Bounding H² instead of H: five Pauli strings on three qubits

Each site has a spin ½ with Pauli matrices X, Y, Z, and a string is a product of these. Enclose the lowest eigenvalue E₀ of
  (a) H = −4X₂ + X₃ + X₁X₃ − 4Z₁Z₃ + 2Z₁Z₂Z₃
  (b) H = −X₂ − X₃ + 2X₁X₃ − 2Z₁Z₃ − 2Z₁Z₂Z₃
  (c) H = −X₂ + X₃ − X₁X₃ − Z₁Z₃ + Z₁Z₂Z₃

Bounds are rounded outwards (lower ones down, upper ones up). Percentages come from the rounded numbers as printed.

(a) A sum Σ aP of mutually anticommuting strings squares to Σ a², so it is at least −√(Σ a²). Splitting the terms into such groups,
  −4X₂ + 2Z₁Z₂Z₃ ≥ −√(16 + 4) = −2√5
  X₃ − 4Z₁Z₃ ≥ −√(1 + 16) = −√17
  X₁X₃ ≥ −1
and E₀ ≥ −1 − 2√5 − √17 ≥ −9.5953.

In H², only commuting pairs leave cross terms:
  2(−4X₂)(X₃) = −8X₂X₃
  2(−4X₂)(X₁X₃) = −8X₁X₂X₃
  2(−4X₂)(−4Z₁Z₃) = 32Z₁X₂Z₃
  2(X₃)(X₁X₃) = 2X₁
  2(X₁X₃)(−4Z₁Z₃) = 8Y₁Y₃
  2(X₁X₃)(2Z₁Z₂Z₃) = −4Y₁Z₂Y₃
  2(−4Z₁Z₃)(2Z₁Z₂Z₃) = −16Z₂
So H² = 38 − 8X₂X₃ − 8X₁X₂X₃ + 32Z₁X₂Z₃ + 2X₁ + 8Y₁Y₃ − 4Y₁Z₂Y₃ − 16Z₂.

Grouping again,
  2X₁ + 8Y₁Y₃ ≤ √(4 + 64) = 2√17
  −16Z₂ − 8X₂X₃ + 32Z₁X₂Z₃ ≤ √(256 + 64 + 1024) = 8√21
  −8X₁X₂X₃ − 4Y₁Z₂Y₃ ≤ √(64 + 16) = 4√5
Thus H² ≤ 38 + 4√5 + 2√17 + 8√21 and E₀ ≥ −9.5839.

For an upper bound, start from the state with X₂ = Z₁Z₃ = 1, X₁X₃ = −1. With c = cos θ and s = sin θ, U = exp(iθG/2) has U†PU = cP + i·sPG if P anticommutes with G. Apply U in turn for
  G = Z₁Y₂Z₃, c₁ = 15/17, s₁ = −8/17
  G = Z₁Y₃, c₂ = 40/41, s₂ = 9/41
Only products of the fixed strings have nonzero means in the starting state, so ⟨X₂⟩ = c₁ = 15/17, ⟨X₃⟩ = −s₂ = −9/41, ⟨X₁X₃⟩ = −1, ⟨Z₁Z₃⟩ = c₂ = 40/41, ⟨Z₁Z₂Z₃⟩ = s₁c₂ = −320/697. This gives ⟨H⟩ = −4·(15/17) − 9/41 − 1 − 4·(40/41) + 2·(−320/697) = −6670/697 ≤ −9.5695.

Hence −9.5839 ≤ E₀ ≤ −9.5695, a gap of 0.15% of the trial energy's depth below the spectrum's mean (at 0). Numerically (uncertified) E₀ ≈ −9.5826, so the upper bound has 91% of the slack.

(b) Grouping the terms,
  −X₂ − 2Z₁Z₂Z₃ ≥ −√(1 + 4) = −√5
  −X₃ − 2Z₁Z₃ ≥ −√(1 + 4) = −√5
  2X₁X₃ ≥ −2
and E₀ ≥ −2 − 2√5 ≥ −6.4722.

The cross terms are
  2(−X₂)(−X₃) = 2X₂X₃
  2(−X₂)(2X₁X₃) = −4X₁X₂X₃
  2(−X₂)(−2Z₁Z₃) = 4Z₁X₂Z₃
  2(−X₃)(2X₁X₃) = −4X₁
  2(2X₁X₃)(−2Z₁Z₃) = 8Y₁Y₃
  2(2X₁X₃)(−2Z₁Z₂Z₃) = 8Y₁Z₂Y₃
  2(−2Z₁Z₃)(−2Z₁Z₂Z₃) = 8Z₂
So H² = 14 + 2X₂X₃ − 4X₁X₂X₃ + 4Z₁X₂Z₃ − 4X₁ + 8Y₁Y₃ + 8Y₁Z₂Y₃ + 8Z₂.

Grouping again,
  −4X₁ + 4Z₁X₂Z₃ + 8Y₁Z₂Y₃ ≤ √(16 + 16 + 64) = 4√6
  8Z₂ − 4X₁X₂X₃ ≤ √(64 + 16) = 4√5
  2X₂X₃ + 8Y₁Y₃ ≤ √(4 + 64) = 2√17
Thus H² ≤ 14 + 4√5 + 4√6 + 2√17 and E₀ ≥ −6.4023.

For an upper bound, take these blocks side by side (unnormalized, with Z = 1 on ↑):
  7|↑↑⟩ + |↑↓⟩ − |↓↑⟩ − 7|↓↓⟩ on sites 1 and 3, with ⟨X₃⟩ = 7/25, ⟨X₁X₃⟩ = −1, ⟨Z₁Z₃⟩ = 24/25
  4|↑⟩ + |↓⟩ on site 2, with ⟨X₂⟩ = 8/17, ⟨Z₂⟩ = 15/17
A term's mean is the product of its parts' means in the blocks. This gives ⟨H⟩ = −8/17 − 7/25 + 2·(−1) − 2·(24/25) − 2·(24/25)·(15/17) = −541/85 ≤ −6.3647.

Hence −6.4023 ≤ E₀ ≤ −6.3647, a gap of 0.59% of the trial energy's depth below the spectrum's mean (at 0). Numerically E₀ ≈ −6.3778, so the lower bound has 65% of the slack.

(c) Grouping the terms,
  −X₂ + Z₁Z₂Z₃ ≥ −√(1 + 1) = −√2
  X₃ − Z₁Z₃ ≥ −√(1 + 1) = −√2
  −X₁X₃ ≥ −1
and E₀ ≥ −1 − 2√2 ≥ −3.8285.

The cross terms are
  2(−X₂)(X₃) = −2X₂X₃
  2(−X₂)(−X₁X₃) = 2X₁X₂X₃
  2(−X₂)(−Z₁Z₃) = 2Z₁X₂Z₃
  2(X₃)(−X₁X₃) = −2X₁
  2(−X₁X₃)(−Z₁Z₃) = −2Y₁Y₃
  2(−X₁X₃)(Z₁Z₂Z₃) = 2Y₁Z₂Y₃
  2(−Z₁Z₃)(Z₁Z₂Z₃) = −2Z₂
So H² = 5 − 2X₂X₃ + 2X₁X₂X₃ + 2Z₁X₂Z₃ − 2X₁ − 2Y₁Y₃ + 2Y₁Z₂Y₃ − 2Z₂.

Grouping again,
  −2X₁ + 2Z₁X₂Z₃ + 2Y₁Z₂Y₃ ≤ √(4 + 4 + 4) = 2√3
  −2Z₂ + 2X₁X₂X₃ ≤ √(4 + 4) = 2√2
  −2X₂X₃ − 2Y₁Y₃ ≤ √(4 + 4) = 2√2
Thus H² ≤ 5 + 4√2 + 2√3 and E₀ ≥ −3.7578.

For an upper bound, take the state:
  2|↑↑↑⟩ − |↑↑↓⟩ + 4|↑↓↑⟩ − |↑↓↓⟩ − |↓↑↑⟩ + 2|↓↑↓⟩ − |↓↓↑⟩ + 4|↓↓↓⟩ on sites 1, 2 and 3, with ⟨X₂⟩ = ⟨Z₁Z₃⟩ = 9/11, ⟨X₃⟩ = ⟨Z₁Z₂Z₃⟩ = −6/11, ⟨X₁X₃⟩ = 1
This gives ⟨H⟩ = −9/11 − 6/11 − 1 − 9/11 − 6/11 = −41/11 ≤ −3.7272.

Hence −3.7578 ≤ E₀ ≤ −3.7272, a gap of 0.82% of the trial energy's depth below the spectrum's mean (at 0). Numerically E₀ ≈ −3.7321, so the lower bound has 84% of the slack.